Four bosons on a ring with a barrier

Four bosons (ħ = m = 1) move in the continuum on a ring of circumference 12, with −6 ≤ x ≤ 6, in the potential v(x) = 2χ[−0.5, 0.5], where χ is 1 on its interval and 0 elsewhere. They have the Gaussian repulsion w(r) = 4 exp(−r²) along the chord r = (12/π)|sin(πΔx/12)|. E is the lowest level without flux. What does a flux Φ of half a quantum do?

Bounds, including those on one-particle levels, are rounded outwards (lower ones down, upper ones up). Gaps come from the printed numbers.

The lowest one-particle levels are:
Φ | orbital | free wavenumber | energy to first order in v | certified at least
0 | 1 | 0 | 0 + 0.167 | 0.032
0 | 2, 3 | ±(1/6)π | 0.137 + 0.167 ± 0.159 | 0.142, 0.291
0 | 4, 5 | ±(1/3)π | 0.548 + 0.167 ± 0.138 | 0.570, 0.799
½ | 1, 2 | ±(1/12)π | 0.034 + 0.167 ± 0.165 | 0.035, 0.129
Dropping w gives E ≥ 4 × 0.032 = 0.128.

A preliminary trial state gives E ≤ 1.74. Bazley's inequality w ≥ P[P(w + c)⁻¹P]⁻¹P − c holds for any projection P and shift c > 0. If P keeps the orbital products with energy under the cutoff 1.74 + 6c, all others stay at or above 1.74, and a finite matrix gives the bound. Projected singly, the pairs in the orbitals (1,1,1,1), even or odd under exchange, would trade means for harmonic means:
pair | number | ⟨w⟩ | 1/⟨1/(w + 0.2)⟩ − 0.2
(1,1) even | 6 | 0.859 | 0.131
First order is about 0.128 + 6 × 0.859 ≈ 5.282. The cutoff 2.94 keeps 139 states and gives 1.421. The best trial state's main configurations in the first eight orbitals have these uncertified weights.
orbitals | energy | in that matrix's lowest state | in the best trial state
(1,1,1,3) | 3 × 0.032 + 0.291 = 0.387 | 0.1859 | 0.1749
(1,1,1,1) | 4 × 0.032 = 0.128 | 0.1340 | 0.1195
(1,1,2,2) | 2 × 0.032 + 2 × 0.142 = 0.348 | 0.1087 | 0.0979
(1,2,3,4) | 0.032 + 0.142 + 0.291 + 0.570 = 1.035 | 0.0797 | 0.0739
(1,3,3,3) | 0.032 + 3 × 0.291 = 0.905 | 0.0620 | 0.0619
(1,1,4,4) | 2 × 0.032 + 2 × 0.570 = 1.204 | 0.0564 | 0.0533
(1,1,1,5) | 3 × 0.032 + 0.799 = 0.895 | 0.0451 | 0.0430
all others | – | 0.3282 | 0.3756

Rayleigh–Ritz gives upper bounds, and gaps are relative to w's effect, 1.36.
c | cutoff | states | lower | upper | gap | time
0.2 | 2.94 | 139 | 1.42 | 1.53 | 8.1% | 70 ms
0.5 | 4.74 | 348 | 1.479 | 1.492 | 0.96% | 0.16 s
1 | 7.74 | 882 | 1.4842 | 1.4901 | 0.43% | 0.68 s
At the fixed cutoff 4.74, c = 0.025 gives 1.451, c = 0.25 gives 1.475, c = 0.5 gives 1.479 and c = 0.55 gives only the omitted states' 4.74 − 6 × 0.55 = 1.44. Altogether 1.4842 ≤ E ≤ 1.4901.

The same method encloses the other state.
state | bound without w | main orbitals and weight | lower | upper | minus E
lowest level at Φ = ½ | 0.140 | (1,1,1,3), 13% | 1.5133 | 1.5193 | [0.0232, 0.0351]
The flux raises the ground state by between 0.0232 and 0.0351.

Other repulsions give:
w | ground state at Φ = 0 | at Φ = ½ | shift
0.4 exp(−r²) | [0.49166, 0.49225] | [0.52047, 0.52094] | [0.02822, 0.02928]
exp(−r²) | [0.81323, 0.81415] | [0.8466, 0.8506] | [0.03245, 0.03737]
2 exp(−r²) | [1.1387, 1.1410] | [1.1739, 1.1763] | [0.0329, 0.0376]
6 exp(−r²) | [1.676, 1.703] | [1.702, 1.729] | [−0.001, 0.053]